Magnetization steps of spins 1/2 on a gyroelongated square bipyramid

All 10 sites have spin s = 1/2. H = Σ J Sᵢ·Sⱼ over 24 bonds:
J = 3 on 1–9, 2–9, 3–9, 4–9, 5–10, 6–10, 7–10, 8–10
J = 2 on 1–2, 1–4, 1–5, 1–6, 2–3, 2–6, 2–7, 3–4, 3–7, 3–8, 4–5, 4–8, 5–6, 5–8, 6–7, 7–8
Bound the lowest energy E(S) of each total spin. With M the total Sᶻ, which M are provably the ground state's in H − hM?

Bounds on E(S) are rounded outwards (lower ones down, upper ones up), and the largest ε is rounded up. Gaps, steps and percentages come from the printed numbers.

The polarized state has E(5) = 16×0.5 + 8×0.75 = 14. A magnon Σ uᵢS⁻ᵢ lowers this by ε if εuᵢ = Σⱼ J sⱼ(uᵢ − uⱼ). Here Σⱼ J sⱼ is 5.5 on {1…8} and 6 on {9,10}, which leads to ε(ε − 15/2)³(ε² − (23/2)ε + 24)(ε² − 11ε + 113/4)² = 0. The largest ε is the top root of ε² − (23/2)ε + 24, just under 8.7604. Magnons are bosons whose hard cores and SᶻSᶻ repulsion (J > 0) only raise the energy, so E(5 − k) ≥ 14 − 8.7604k, and ε is the saturation field.

For S = 3, split H − (116/13)M into solvable pieces and their symmetry images, whose minima add up to a lower bound. S(A) sums the spins on the sites A, and a ⊗ b → c gives the sizes of two spins and of their sum. M′ is a piece's own M:
  (10/13) S₁·S₅ − (10/13)M′ is least at 1/2 ⊗ 1/2 → 0: (10/13)×(−3/4) − (10/13)×0 = −15/26; likewise S₁·S₆, S₂·S₆, S₂·S₇, S₃·S₇, S₃·S₈, S₄·S₅ and S₄·S₈
  (1/13) S₉·S(1,2,3) − (2/13)M′ is least at 1/2 ⊗ 3/2 → 1: (1/13)×(−5/4) − (2/13)×1 = −1/4 [8 images]
  (4/13) S(1,2,6)² − (12/13)M′ is least at spin 1/2: (4/13)×(3/4) − (12/13)×(1/2) = −3/13 [8 images]
  (9/13) S(1,2,9)² − (27/13)M′ is least at spin 1/2: (9/13)×(3/4) − (27/13)×(1/2) = −27/52 [8 images]
Bonds in several pieces get their full J: 18/13 + 8/13 = 2 on 1–2; 10/13 + 2×8/13 = 2 on 1–5; 2×18/13 + 3×1/13 = 3 on 1–9 (and bonds equivalent by symmetry). The pieces' fields total 2×27/13 + 3×12/13 + 2×10/13 + 3×2/13 = 116/13 on 1…8; 4×27/13 + 4×2/13 = 116/13 on 9, 10. Subtract the squares' s(s+1) terms, 18. The sum is −8×15/26 − 8×1/4 − 8×3/13 − 8×27/52 − 18 = −398/13, so at M = S, E(S) ≥ −398/13 + (116/13)S.

A moment bound minimizes ⟨H⟩ requiring only ⟨O†O⟩ ≥ 0 for spin polynomials O of a given degree (at degree 3, scalars and vectors on connected sites), and that S² acts as S(S+1) in the moments used. From degree 2 it also uses two facts about a sector's lowest state: ⟨[H, Sᵢ·Sⱼ×Sₖ]⟩ = 0, and ⟨[O, [H, O]]⟩ ≥ 0 for O = Σ c Sᵢ·Sⱼ. At S = 3 the sizes are 7 (<0.1 s), 63 (<0.1 s) and 290 (0.4 s) moments. Certified bounds on E(S), with the pieces retuned for each S:
S | multiplets | magnons ≥ | pieces ≥ | degree 1 ≥ | degree 2 ≥ | degree 3 ≥ | trial ≤
4 | 9 | 5.239 | 5.076 | −3.751 | 5.203 | 5.239 | 5.240
3 | 35 | −3.521 | −3.847 | −9.751 | −2.588 | −2.461 | −2.459
2 | 75 | −12.282 | −12.177 | −14.251 | −7.556 | −7.294 | −7.139
1 | 90 | −21.042 | −15.000 | −17.251 | −10.842 | −10.503 | −10.242
0 | 42 | −29.802 | −15.000 | −18.751 | −12.388 | −11.932 | −11.928

Relative to the spectrum's width, about 14 + 11.928 = 25.928, the worst gaps to the trial energies are 69% for magnons (at S = 0), 19% for pieces (at S = 2), 35% for degree 1 (at S = 4), 2.3% for degree 2 (at S = 1) and 1.0% for degree 3 (at S = 1).

M = S is lowest wherever its trial energy − hS is below the lower bound − hS′ of every other spin S′. That proves these steps below saturation:
  M = 0 between h = 0 and −10.503 + 11.928 = 1.425
  M = 1 between h = −10.242 + 11.932 = 1.69 and −7.294 + 10.242 = 2.948
  M = 2 between h = −7.139 + 10.503 = 3.364 and −2.461 + 7.139 = 4.678
  M = 3 between h = −2.459 + 7.294 = 4.835 and 5.239 + 2.459 = 7.698
  M = 4 between h = 5.24 + 2.461 = 7.701 and 14 − 5.24 = 8.76
The widest of these, at 3/5 of the full M, spans 33% of the saturation field.